Ising model on the square lattice of alternating rows, with J₁, J₁′, J₁″, J₃′ and h

The infinite square lattice of alternating rows consists of the integer points (x, y), of type A for even y and B for odd y, with metric R² = x² + y². Each site has a spin σ = ±1, and H = Σ J σᵢσⱼ − Σ h σᵢ, counting each pair once, with couplings labelled by symmetry class.

class | R² | example | pairs per site
1 | 1 | (0,0) to (0,1), A–B | 1
1′ | 1 | (0,0) to (1,0), A–A | 1/2
1″ | 1 | (0,1) to (1,1), B–B | 1/2
3′ | 4 | (0,0) to (2,0), A–A, ends share no class-1 neighbours | 1/2

Bound the ground-state energy per site, E₀, for (J₁, J₁′, J₁″, J₃′, h) = (−4, 2, −1, 2, 1), (5, −1, −3, 3, 13), (4, −1, 3, 3, 9) and (3, 2, 2, 3, 7).

With spatial averages M = ⟨σ⟩ and C = ⟨σᵢσⱼ⟩, the energy per site is E = J₁C₁ + (1/2)J₁′C₁′ + (1/2)J₁″C₁″ + (1/2)J₃′C₃′ − (1/2)hM_A − (1/2)hM_B. An inequality that holds in every state of a small cluster can be averaged over all the cluster's symmetry images. That makes it a linear constraint on these moments in any configuration, periodic or not. Below, a, b, c, … are the values on a cluster's sites, in order, and brackets give the classes of their pairs. Each step adds a constraint that the last optimum violates, and minimizes E again. The steps were picked from a wider search, with the final certificate known.

For (−4, 2, −1, 2, 1), E = −(1/2)M_A − (1/2)M_B − 4C₁ + C₁′ − (1/2)C₁″ + C₃′. Term by term, E ≥ −15/2 at the moments (M_A, M_B, C₁, C₁′, C₁″, C₃′) = (1, 1, 1, −1, 1, −1).
On the pair a (0,0), b (2,0) [types AA; in class 3′], L₁ = ⟨(1−a)(1−b)⟩ = 1 − 2M_A + C₃′ ≥ 0. It was −2 at the last optimum; now linear programming gives E ≥ −7 at (0, 1, 1, −1, 1, −1).
On (0,0), (0,1) [types AB; in class 1], L₂ = ⟨(1+a)(1−b)⟩ = 1 + M_A − M_B − C₁ ≥ 0. It was −1; now E ≥ −13/2 at (0, 0, 1, −1, 1, −1).
On the straight row a (0,0), b (1,0), c (2,0) [types AAA; ab, bc in class 1′; ac in 3′], ⟨(a+b+c)²⟩ = 3 + 4C₁′ + 2C₃′ ≥ 1, as the sum is odd, so L₃ = 1 + 2C₁′ + C₃′ ≥ 0. It was −2; now E ≥ −11/2 at (1, 1, 1, −1, 1, 1).
On the square a (1,0), b (1,1), c (0,1), d (0,0) [types ABBA; ab, cd in 1; da in 1′; bc in 1″], one of a = b, b = c, c = d, d ≠ a must fail. Their failure rates obey 2(1 − C₁)/2 + (1 − C₁″)/2 + (1 + C₁′)/2 ≥ 1, or L₄ = 2 − 2C₁ + C₁′ − C₁″ ≥ 0. It was −2; now E ≥ −5 at (0, 0, 1, 0, 0, −1).
The certificate is E + 5 = (1/2)L₁ + (1/2)L₂ + (1/4)L₃ + (1/2)L₄ + (5/2)(1 − C₁) + (1/4)(1 + C₃′), in which no term is negative. From above, a search of periodic cells suggests σ = −1 only where x ≡ 0, 1 mod 4 (8-site cell). Per cell 0 of 8, 2 of 4, 2 of 4 and 4 of 4 pairs are antiparallel, which matches the optimum, so E₀ = −5.
Relative to the ordering energy (a uniformly random configuration’s energy minus this one’s), 5, the gap went 50%, 40%, 30%, 10%, 0, and dropping one constraint reopens it to 20% (L₁), 10% (L₂), 10% (L₃) or 10% (L₄). For general couplings the multipliers are h/2 on L₁, h/2 on L₂, (J₁′ + J₁″)/4 on L₃, −J₁″/2 on L₄, (2J₁″ − 2J₁ − h)/2 on (1 − C₁) and (2J₃′ − J₁′ − J₁″ − 2h)/4 on (1 + C₃′). Varying J₁″ alone, the proof holds for −2 ≤ J₁″ ≤ 0. Above 0 the structure is beaten by σ = −1 only where x ≡ 0 mod 3 (6-site cell), with moments (1/3, 1/3, 1, −1/3, −1/3, −1/3).

For (5, −1, −3, 3, 13), E = −(13/2)M_A − (13/2)M_B + 5C₁ − (1/2)C₁′ − (3/2)C₁″ + (3/2)C₃′. With L₁ to L₄, E ≥ −37/2 at (1, 1, −1, 1, 1, 1).
On the sites of L₂, L₅ = ⟨(1−a)(1−b)⟩ = 1 − M_A − M_B + C₁ ≥ 0. It was −2; now E ≥ −10 at (0, 1, 0, 1, 1, −1).
On the sites of L₃, (a−b+c)² ≥ 1 gives L₆ = 1 − 2C₁′ + C₃′ ≥ 0. It was −2; now E ≥ −19/2 at (0, 1, 0, 0, 1, −1).
The certificate is E + 19/2 = (3/4)L₁ + 5L₅ + (1/4)L₆ + (3/2)(1 − M_B) + (3/2)(1 − C₁″) + (1/2)(1 + C₃′). Take σ = −1 only at (0,0), (1,2), with periods (2,2), (2,−2) (8-site cell). Per cell 4 of 8, 2 of 4, 0 of 4 and 4 of 4 pairs are antiparallel, which matches the optimum, so E₀ = −19/2.
Relative to the ordering energy, 19/2, the gap went 95%, 5.3%, 0, and dropping one constraint reopens it to 7.9% (L₁), 95% (L₅) or 5.3% (L₆). As C₁ = −(1/2)L₁ + L₅ − (1 − M_B) + (1/2)(1 + C₃′), any configuration within ε of E₀ has −(2/3)ε ≤ C₁ ≤ ε.

For (4, −1, 3, 3, 9), E = −(9/2)M_A − (9/2)M_B + 4C₁ − (1/2)C₁′ + (3/2)C₁″ + (3/2)C₃′. With L₁ to L₆, E ≥ −15/2 at (0, 1, 0, 0, −1, −1).
On (0,1), (1,1) [types BB; in class 1″], L₇ = ⟨(1−a)(1−b)⟩ = 1 − 2M_B + C₁″ ≥ 0. It was −2; now E ≥ −7 at (0, 0, −1, 0, −1, −1).
On the square a (1,0), b (0,0), c (0,1), d (1,1) [types AABB; bc, da in 1; ab in 1′; cd in 1″], one of a = b, b ≠ c, c ≠ d, d ≠ a must fail. Their failure rates obey (1 − C₁′)/2 + 2(1 + C₁)/2 + (1 + C₁″)/2 ≥ 1, or L₈ = 2 + 2C₁ − C₁′ + C₁″ ≥ 0. It was −1; now E ≥ −51/8 at (0, 1/4, −3/4, 0, −1/2, −1).
On a (2,0), b (2,1), c (1,1), d (0,1), e (0,0) [types ABBBA; ab, de in 1; bc, cd in 1″; ea in 3′], one of a ≠ b, b ≠ c, c ≠ d, d ≠ e, e ≠ a must fail. Their failure rates obey 2(1 + C₁)/2 + 2(1 + C₁″)/2 + (1 + C₃′)/2 ≥ 1, or L₉ = 3 + 2C₁ + 2C₁″ + C₃′ ≥ 0. It was −1/2; now E ≥ −37/6 at (0, 1/3, −2/3, 0, −1/3, −1).
On a (0,0), b (1,0), c (2,0), d (0,1), e (1,1) [types AAABB], add these lines, whose means follow the arrows:
  c − b → 0
  −(d + e) → −2M_B
  ad + be → 2C₁
  −bc → −C₁′
  de → C₁″
  ac → C₃′
  bd − ce → 0, in a further class 2, with R² = 2
Over 2⁵ states the least sum is −3, so L₁₀ = 3 − 2M_B + 2C₁ − C₁′ + C₁″ + C₃′ ≥ 0. It was −1/3; now E ≥ −61/10 at (1/5, 1/5, −3/5, 1/5, −3/5, −3/5).
The certificate is E + 61/10 = (4/5)L₁ + (29/10)L₅ + (3/20)L₆ + (3/5)L₇ + (7/20)L₉ + (1/5)L₁₀. Take σ = −1 only where 2x + 5y ≡ 0, 1, 7, 8 mod 10 (10-site cell). Per cell 8 of 10, 2 of 5, 4 of 5 and 4 of 5 pairs are antiparallel, which matches the optimum, so E₀ = −61/10.
Relative to the ordering energy, 61/10, the gap went 23%, 15%, 4.5%, 1.1%, 0, and dropping one constraint reopens it to 23% (L₁), 72% (L₅), 13% (L₇), 1.9% (L₉) or 1.1% (L₁₀). Dropping just L₆ costs nothing. The simpler choice of σ = −1 only at (0,0), (1,1), (1,3), with periods (2,2), (2,−2) (8-site cell) has moments (1/2, 0, −1/2, 0, −1, 0), so the certificate's nonzero terms are L₆ = 1 and L₁₀ = 1, and it lies (3/20)·1 + (1/5)·1 = 7/20 above the lower bound.

For (3, 2, 2, 3, 7), E = −(7/2)M_A − (7/2)M_B + 3C₁ + C₁′ + C₁″ + (3/2)C₃′. With L₁ to L₁₀, E ≥ −109/22 at (1/11, 3/11, −7/11, −1/11, −5/11, −9/11).
On the sites of L₁₀, add:
  −(a + b) → −2M_A
  −(d + e) → −2M_B
  ad + be → 2C₁
  ab → C₁′
  de → C₁″
  ac → C₃′
  bd − ce → 0, in class 2
Over 2⁵ states the least sum is −3, so L₁₁ = 3 − 2M_A − 2M_B + 2C₁ + C₁′ + C₁″ + C₃′ ≥ 0. It was −4/11; now E ≥ −19/4 at (0, 1/2, −1/2, 0, 0, −1).
The certificate is E + 19/4 = (7/16)L₁ + (5/16)L₃ + (3/2)L₅ + (1/4)L₇ + (3/16)L₁₀ + (9/16)L₁₁. Take σ = −1 only at (0,0), (3,0), (2,1), with periods (0,2), (4,0) (8-site cell). Per cell 6 of 8, 2 of 4, 2 of 4 and 4 of 4 pairs are antiparallel, which matches the optimum, so E₀ = −19/4.
Relative to the ordering energy, 19/4, the gap went 4.3%, 0, and dropping one constraint reopens it to 11% (L₁), 5.3% (L₃), 37% (L₅), 5.3% (L₇) or 4.3% (L₁₁). Dropping just L₁₀ costs nothing. For general couplings the multipliers are (4J₃′ + 3h − 6J₁ − 2J₁′ − 2J₁″)/16 on L₁, (2J₁′ + 4J₃′ + h − 2J₁ − 6J₁″)/16 on L₃, (h − 2J₁″)/2 on L₅, (h − 2J₁)/4 on L₇, (2J₁ − 2J₁′ − 2J₁″ + 4J₃′ − h)/16 on L₁₀ and (6J₁ + 2J₁′ + 10J₁″ − 4J₃′ − 3h)/16 on L₁₁. Varying h alone, the proof holds for 6 ≤ h ≤ 10. Below 6 the structure is beaten by σ = −1 only where x + 2y ≡ 0, 1 mod 4 (8-site cell), with moments (0, 0, −1, 0, 0, −1). Above 10 it is beaten by σ = −1 only where 2x + 3y ≡ 0 mod 6 (6-site cell), with moments (1/3, 1, 1/3, −1/3, 1, −1/3).

The searches whose results were kept took 0.4 s.